Glauber dynamics of the Ising antiferromagnet on the kagome lattice

Every site of the kagome lattice (each site has 4 neighbours) has a spin + or −. A configuration's weight has a factor 2/3 per bond with equal spins. At rate 1 each site is redrawn given the rest. Bound the generator's least nonzero decay rate Δ, for all large periodic systems whose sides are multiples of 6 cells.

All bounds and ranges are rounded outwards (lower limits down, upper ones up). The percentage width comes from the printed bounds.

Dobrushin's bound. A one-site difference between two coupled copies heals at rate 1. It spreads to a neighbour no faster than its influence, the total variation by which it changes that neighbour's law. So Δ ≥ 1 − Σ influence. Throughout, outside neighbours are treated as independent, even if shared or adjacent, which only adds cases. A site's law, as one neighbour (the partner) changes, with one row for each value of its odds:
other neighbours | odds +:− without the partner | P(+) if the partner is +, − | influence
+++ | 8:27 | 16/97, 4/13 | 180/1261
++− | 2:3 | 4/13, 1/2 | 5/26
+−− | 3:2 | 1/2, 9/13 | 5/26
−−− | 27:8 | 9/13, 81/97 | 180/1261
Here 1 − (4·5/26) gives Δ ≥ 3/13.

Pairs. Minus the generator is a sum H of projectors hₓ = 1 − (conditional average over site x), which commute unless adjacent, so H² ≥ H + Σ{h,h′} over bonds. Also {h,h′} ≥ −c(h + h′), with c the two sites' maximal correlation given the rest. The largest distinct values:
their odds without each other | joint weights | c²
2:3, 2:3 | [[4,9], [9,9]] | 45²/(13·18·13·18) = 25/676
So the largest c equals the largest influence, and this gains nothing on Dobrushin.

Clusters. A semidefinite program shares the products in H² among the bonds and the connected sets of k sites, so that each set's Σb{h,h′} + Σah is ≥ 0 for every boundary. Then Δ ≥ 1 − Σa, summed over the sets that contain a site.
k | shapes | boundary cases | Δ ≥ (each a constant) | Δ ≥ (each a depends on the neighbours) | unknowns in the latter | seconds
2 | 1 | 10 | 0.230 | 0.257 | 8 | 0.01
3 | 2 | 50 | 0.615 | 0.624 | 37 | 0.06
4 | 2 | 136 | 0.617 | 0.627 | 68 | 0.8
5 | 4 | 517 | 0.621 | 0.6320 | 154 | 27
Without the positive products of non-neighbours, k = 5 gives 0.6309.

Upper bound. Δ ≤ ⟨H²⟩/⟨H⟩ for any test function. Take Σεₓuₓ, with u = 1, −1 on +, − and ε having phases in multiples of π/3 whose differences have mean cosine −1/2 (averaging over the pattern's symmetric images gives every such bond that mean). With dₓ = hₓuₓ, the ratio is 1 + 2Σ_bonds Re(ε*ε′)⟨dd′⟩/Σ_sites |ε|²⟨d²⟩. Each average lies between its extremes over all boundary conditions of a surrounding patch:
patch | ⟨d²⟩ | ⟨dd′⟩ | Δ ≤
7 sites (0.01 s) | 0.852 to 0.896 | 0.152 to 0.164 | 0.661
10 sites (0.01 s) | 0.866 to 0.892 | 0.155 to 0.163 | 0.653
14 sites (0.02 s) | 0.878 to 0.885 | 0.157 to 0.162 | 0.646
20 sites (0.4 s) | 0.881 to 0.884 | 0.1593 to 0.16 | 0.6396
Per cell, the last is 1 + (−6·0.1593)/(3·0.884). So 0.6320 ≤ Δ ≤ 0.6396, a width of 1.2% of the upper bound.